Seven quantum particles joined as a network of 11 bonds: bounds from springs

Seven distinguishable particles of mass 1 move in the three-dimensional continuum at zero total momentum. They are bonded along 14, 16, 17, 23, 26, 27, 34, 35, 45, 56, 57, and H = Σpᵢ²/2mᵢ + Σ_bonds v(r), with ħ = 1. Bound the ground-state energy E for v = ln r and v = r³.

Bounds are rounded outwards (lower ones down, upper ones up), and the constants in their formulas in the safe direction. Percentages come from the printed numbers.

If the kinetic energy is at least Σap², with each p conjugate to its bond, then E is at least the sum of the lowest levels e(a) of ap² + v. The naive split divides each particle's 1/2m equally among its bonds. Any springs kr²/2 on the bonds give a split that wastes nothing: if their ground state has ⟨r²⟩ = (3/2)D on a bond, then a = kD²/2 and p = Σₗ⟨rₗ·r⟩pₗ/⟨r²⟩ (optimized Hall–Post). In the tables D, a and e are rounded down in turn, and sums count each bond of a row. For k = 1 the normal modes' z = ω² solve (z − 3)(z² − 7z + 11)(z³ − 12z² + 44z − 49) = 0, and are 2.14, 2.38, 3, 3.75, 4.62, 6.11, so Σω = ΣD ≈ 11.30.
bonds | naive a | D | a
14, 23 | 1/6 + 1/6 = 1/3 | 1.058701 | 0.560423
16, 17, 26, 27 | 1/6 + 1/6 = 1/3 | 1.046096 | 0.547158
34 | 1/6 + 1/6 = 1/3 | 1.031618 | 0.532117
35, 45 | 1/6 + 1/8 = 7/24 | 0.979313 | 0.479526
56, 57 | 1/8 + 1/6 = 7/24 | 1.001602 | 0.501603

For v = ln r, scaling gives e(a) ≥ 1.04433 + (ln a)/2. The best springs obey k ∝ 1/D, solved by iteration (0.06 s) and rounded.
bond | naive e | e at k = 1 | tuned k | D | a | e
14 (×2) | 0.4950 | 0.75479 | 0.9 | 1.10490 | 0.54936 | 0.74482
16 (×4) | 0.4950 | 0.74282 | 0.91 | 1.09197 | 0.54254 | 0.73858
34 | 0.4950 | 0.72888 | 0.94 | 1.05908 | 0.52717 | 0.72421
35 (×2) | 0.4282 | 0.67685 | 1 | 0.99276 | 0.49278 | 0.69048
56 (×2) | 0.4282 | 0.69935 | 0.97 | 1.02492 | 0.50947 | 0.70713
Summing over bonds gives E ≥ 5.1778 (naive), 7.96214 (k = 1) and 7.96339 (tuned k). Parabolas α + 0.45 kr²/2 that touch v lie above it, so envelope theory gives Σα + (3/2)Σω ≤ −0.7528 + 16.3996 × √0.45, and E ≤ 10.2484. A Gaussian with variances sD has ⟨H⟩ ≤ 4.0999/s + 5.5 ln s + 4.3348, so E ≤ 8.2190 at s = 0.745. Write it as exp(−ρ²/4s). Any function of this hyperradius ρ sees at most −0.91109∇² + 11 ln ρ − 11.251 in 18 dimensions, the operator that reproduces those terms, so E ≤ 8.1684.
Thus 7.96339 ≤ E ≤ 8.1684. Relative to ⟨T⟩ = 5.5, the three splits fall short by 54%, 3.8% and 3.7%, and the envelope misses by 38%. Tuning the springs closes under 1% of the gap left at k = 1.

For v = r³, scaling gives e(a) ≥ 3.45056 a^(3/5). The best springs obey k ∝ √D, solved by iteration (0.06 s) and rounded.
bond | naive e | e at k = 1 | tuned k | D | a | e
14 (×2) | 1.784 | 2.43780 | 1 | 1.062231 | 0.564167 | 2.44756
16 (×4) | 1.784 | 2.40301 | 0.99 | 1.051675 | 0.547480 | 2.40386
34 | 1.784 | 2.36316 | 0.99 | 1.038823 | 0.534180 | 2.36865
35 (×2) | 1.647 | 2.22012 | 0.97 | 0.990215 | 0.475554 | 2.20907
56 (×2) | 1.647 | 2.28089 | 0.98 | 1.010647 | 0.500489 | 2.27785
Summing over bonds gives E ≥ 19.076 (naive), 25.85282 (k = 1) and 25.85305 (tuned k). Parabolas α + 2.9 kr²/2 that touch v lie below it, so envelope theory gives Σα + (3/2)Σω ≥ −4.770 + 16.829 × √2.9, and E ≥ 23.888. A Gaussian with variances sD has ⟨H⟩ ≤ 4.2073/s + 73.822 s^(3/2), so E ≤ 25.940 at s = 0.27. Functions of its hyperradius see at most −0.93496∇² + 0.92860 ρ³ in 18 dimensions, so E ≤ 25.918.
Thus 25.85305 ≤ E ≤ 25.918. Relative to the best upper bound, the three splits fall short by 26%, 0.25% and 0.25%, and the envelope misses by 7.8%. Tuning the springs closes under 1% of the gap left at k = 1.